A moment hierarchy for spins 1/2 on a 25-site fragment of the triangular lattice

All 25 sites have spin s = 1/2. H = Σ J Sᵢ·Sⱼ over 36 bonds:
J = 1 on the path 10–11–…–16, 1–2, 1–4, 2–4, 3–5, 3–6, 4–8, 5–6, 5–9, 7–10, 7–11, 8–9, 8–12, 8–13, 9–13, 9–14, 12–17, 13–17, 13–18, 14–18, 15–19, 16–19, 17–18, 17–21, 18–22, 20–21, 20–23, 21–23, 22–24, 22–25, 24–25
It has 3.4×10⁷ states and 768 site symmetries. Enclose its ground-state energy E₀.

Bounds are rounded outwards (lower ones down, upper ones up). Gaps and percentages come from the printed bounds.

Luttinger–Tisza. As a matrix, J + diag(μ) ⪰ 0 for μ = 1 on {1,2,3,6,7,10,16,19,20,23,24,25}, 2 on {4,5,11,15,21,22}, 3 on {8,9,12,14,17,18} and 1.5 on {13}. Then H + ½Σ μSᵢ² is a sum of squares, and E₀ ≥ −½Σ μ s(s+1) = −½(12×1×0.75 + 6×2×0.75 + 6×3×0.75 + 1.5×0.75) ≥ −16.313. With s² instead, unentangled states have ⟨H⟩ ≥ −5.438.

Or split H into solvable pieces and their symmetry images, and add up the minima. S(A) sums the spins on the sites A:
  0.5 S₈·S(4,9,13) ≥ −0.5×(1/2)×(3/2 + 1) = −0.625 [12 images]
  0.5 S(1,2,4)² ≥ 0.5×(1/2)×(3/2) = 0.375; likewise S(3,5,6)², S(7,10,11)², S(15,16,19)², S(20,21,23)² and S(22,24,25)²
Pairs in several pieces get their full J: 2×0.5 = 1 on 4–8, 8–9, 8–13 (and pairs equivalent by symmetry). Subtract the squares' s(s+1) terms, 9×0.75 = 6.75. So E₀ ≥ −12×0.625 + 6×0.375 − 6.75 = −12. Luttinger–Tisza's optimum would make 0.5 S(1,2,4)² ≈ 0.00, below its minimum.

Singlets on 1–4, 3–6, 5–9, 7–10, 8–13, 11–12, 14–15, 16–19, 17–21, 18–22, 20–23, 24–25 give E₀ ≤ −12×0.75 = −9.

Matrix-product states of spin 1/2 keeping 10, 30 and 35 multiplets (2 s) certify E₀ ≤ −10.097, −10.1039 and −10.1039. From below, minimize ⟨H⟩ over moments that obey ⟨O†O⟩ ≥ 0 for O in a growing span of operators, and two commutator conditions that any ground state meets. Quadratics are Sᵢ·Sⱼ, Sᵢ×Sⱼ and the symmetric traceless tensors SᵢᵃSⱼᵇ. Gaps are relative to the best trial energy, −10.1039:
  the identity and the 25 spins, which is Luttinger–Tisza with the best μ (25 moments, <0.1 s): E₀ ≥ −16.313, gap 61%
  + quadratics on the 36 bonds (133 moments, 0.1 s): E₀ ≥ −10.275, gap 1.7%
  + quadratics on 75 pairs within distance 2 (377 moments, 0.4 s): E₀ ≥ −10.219, gap 1.1%
  + quadratics on all 300 pairs (1279 moments, 7 s): E₀ ≥ −10.180, gap 0.75%
  + ⟨[H, Sᵢ·Sⱼ×Sₖ]⟩ = 0 (1279 moments, 6 s): E₀ ≥ −10.164, gap 0.59%
  + ⟨[O†, [H, O]]⟩ ≥ 0 (1279 moments, 16 s): E₀ ≥ −10.154, gap 0.50%
  + Sᵢ(Sⱼ·Sₖ) and Sᵢ·Sⱼ×Sₖ on connected sites (1887 moments, 24 s): E₀ ≥ −10.1082, gap 0.043%
So −0.40433 ≤ E₀/25 ≤ −0.40415. Entanglement gains at least −5.438 + 10.1039 = 4.6659, and the enclosure's width, 0.0043, is 0.092% of that.

The quadratics gain 6.133 in reaching −10.180. That bound falls to −10.221 (under 1% of the gain lost) without Sᵢ·Sⱼ, falls to −10.215 (under 1% of the gain lost) without Sᵢ×Sⱼ and falls to −10.185 (under 1% of the gain lost) without the tensors.

Uncertified mean ⟨Sᵢ·Sⱼ⟩ in the last relaxation (trial state in brackets), for 132 of the 300 pairs:
  distance 1: −0.750 (−0.750) on 6 pairs like 1–2, 0.000 (0.000) on 12 pairs like 1–4, −0.630 (−0.631) on 6 pairs like 4–8, −0.160 (−0.158) on 6 pairs like 8–9, −0.145 (−0.145) on 6 pairs like 8–13
  distance 2: 0.000 (0.000) on 12 pairs like 1–8, 0.120 (0.120) on 12 pairs like 4–9
  distance 3: 0.000 (0.000) on 24 pairs like 1–9
  distance 4: 0.000 (0.000) on 24 pairs like 1–5
  distance 5: 0.000 (0.000) on 24 pairs like 1–3
The pieces' gap of 19% arises as the trial state's unrounded correlations give 0.5 S₈·S(4,9,13) ≈ −0.47 against −0.625. Any other piece is within 0.01 of its minimum.

With ⟨H⟩ at most the trial energy, quadratics and commutators certify that in any ground state ⟨Sᵢ·Sⱼ⟩, averaged over the 12 pairs like 1–4, is in [−0.038, 0.001], which leaves its sign open. Likewise S(S+1) ≤ 2, so the total spin is 1/2.